One electron in SO₃³⁹⁺, with neighbouring nuclei 0.8 bohr apart

Nuclei of charges 16, 8, 8 and 8 are fixed at the corners of a regular tetrahedron of edge 0.8 bohr. In atomic units and in the continuum, an electron has h = −∇²/2 − Σ Zₖ/rₖ. Bound its lowest level E.

Final and intermediate bounds are rounded outwards (lower ones down, upper ones up), with their coefficients rounded in the safe direction. Gaps come from the printed bounds.

1. The united atom. With kinetic shares 2/5, 1/5, 1/5, 1/5, h is an average of atoms of charge 40, so E ≥ −40²/2 = −800.

2. A ball around each nucleus. For any vector field F, −∇² ≥ div F − F². Take F outward, of size Z(1 − x²) with x = r/a, in disjoint balls of radius a, and zero outside. In a ball that leaves the potential −W, with W ≤ Z²(1 − x²)²/2 + 2Zx/a + Σ Zₖ/(dₖ − ax), summed over the other nuclei at distances dₖ. That sum is convex, so it lies below its chord. The resulting quartic is convex for x ≥ 0.6, and below that x² − x⁴/2 ≥ 0.82x². Outside the balls the attraction is harmonic, so it peaks on a surface, where it's below W. Hence E ≥ −max W.
Nucleus 1, a = 0.44: the chord runs from 24/0.8 = 30 to 24/0.36 ≤ 66.67, so
W ≤ 158 + 109.4x − 256x² + 128x⁴ ≤ max(158 + 109.4²/(4·209.92), 139.4) ≤ 172.3.
Nuclei 2, 3 and 4, a = 0.36: the chord runs from 32/0.8 = 40 to 32/0.44 ≤ 72.73, so
W ≤ 72 + 77.18x − 64x² + 32x⁴ ≤ max(72 + 0.6·77.18 − 0.36·52.48, 117.18) ≤ 117.2.
So E ≥ −172.3.

3. A trial state. Put e^(−s) at nucleus 1, with s = 16r. Its kinetic energy is (1/2)·16², and its potential is 16·v(s), with v = 1/s − (1/s + 1)e^(−2s).
Charge 16 at the centre: v = 1.
Charge 24 at distance 0.8: s = 12.8 and v ≥ 0.078124.
So E ≤ (1/2)·16² − 16·(16 + 24·0.078124) ≤ −157.9.

Result: −172.3 ≤ E ≤ −157.9. Relative to the trial state's total binding, 157.9, the gaps are 407% (united atom) and 9.1% (balls). The nuclei repel by 576/0.8 = 720, so the total is at least 547.7, above the −128 of separated nuclei.

Second case. Nuclei of charges 16, 8, 8 and 8 are fixed at the corners of a regular tetrahedron of edge 1.65 bohr.

1. The united atom. As in the last case.

2. A ball around each nucleus.
Nucleus 1, a = 0.825: the chord runs from 24/1.65 ≤ 14.55 to 24/0.825 ≤ 29.10, so
W ≤ 142.55 + 53.34x − 256x² + 128x⁴ ≤ max(142.55 + 53.34²/(4·209.92), 67.89) ≤ 146.0.
Nuclei 2, 3 and 4, a = 0.825: the chord runs from 32/1.65 ≤ 19.40 to 32/0.825 ≤ 38.79, so
W ≤ 51.4 + 38.79x − 64x² + 32x⁴ ≤ max(51.4 + 38.79²/(4·52.48), 58.19) ≤ 58.6.
So E ≥ −146.

3. A trial state. Put e^(−s) at nucleus 1, with s = 16r. Its kinetic energy is (1/2)·16², and its potential is 16·v(s), with v = 1/s − (1/s + 1)e^(−2s).
Charge 16 at the centre: v = 1.
Charge 24 at distance 1.65: s = 26.4 and v ≥ 0.037878.
So E ≤ (1/2)·16² − 16·(16 + 24·0.037878) ≤ −142.5.

Result: −146 ≤ E ≤ −142.5. Relative to the trial state's total binding, 142.5, the gaps are 461% (united atom) and 2.5% (balls). The nuclei repel by 576/1.65 ≥ 349.0, so the total is at least 203, above the −128 of separated nuclei.

Third case. Nuclei of charges 16, 8, 8 and 8 are fixed at the corners of a regular tetrahedron of edge 2 bohr.

1. The united atom. As in the last case.

2. A ball around each nucleus.
Nucleus 1, a = 1.1: the chord runs from 24/2 = 12 to 24/0.9 ≤ 26.67, so
W ≤ 140 + 43.77x − 256x² + 128x⁴ ≤ max(140 + 43.77²/(4·209.92), 55.77) ≤ 142.3.
Nuclei 2, 3 and 4, a = 0.9: the chord runs from 32/2 = 16 to 32/1.1 ≤ 29.10, so
W ≤ 48 + 30.88x − 64x² + 32x⁴ ≤ max(48 + 30.88²/(4·52.48), 46.88) ≤ 52.6.
So E ≥ −142.3.

3. A trial state. Put e^(−s) at nucleus 1, with s = 16r. Its kinetic energy is (1/2)·16², and its potential is 16·v(s), with v = 1/s − (1/s + 1)e^(−2s).
Charge 16 at the centre: v = 1.
Charge 24 at distance 2: s = 32 and v ≥ 0.031249.
So E ≤ (1/2)·16² − 16·(16 + 24·0.031249) ≤ −139.9.

Result: −142.3 ≤ E ≤ −139.9. Relative to the trial state's total binding, 139.9, the gaps are 472% (united atom) and 1.7% (balls). A Gaussian basis gives −140.0 (uncertified), 2.3 above the lower bound and 0.1 below the upper. The nuclei repel by 576/2 = 288, so the total is at least 145.7, above the −128 of separated nuclei.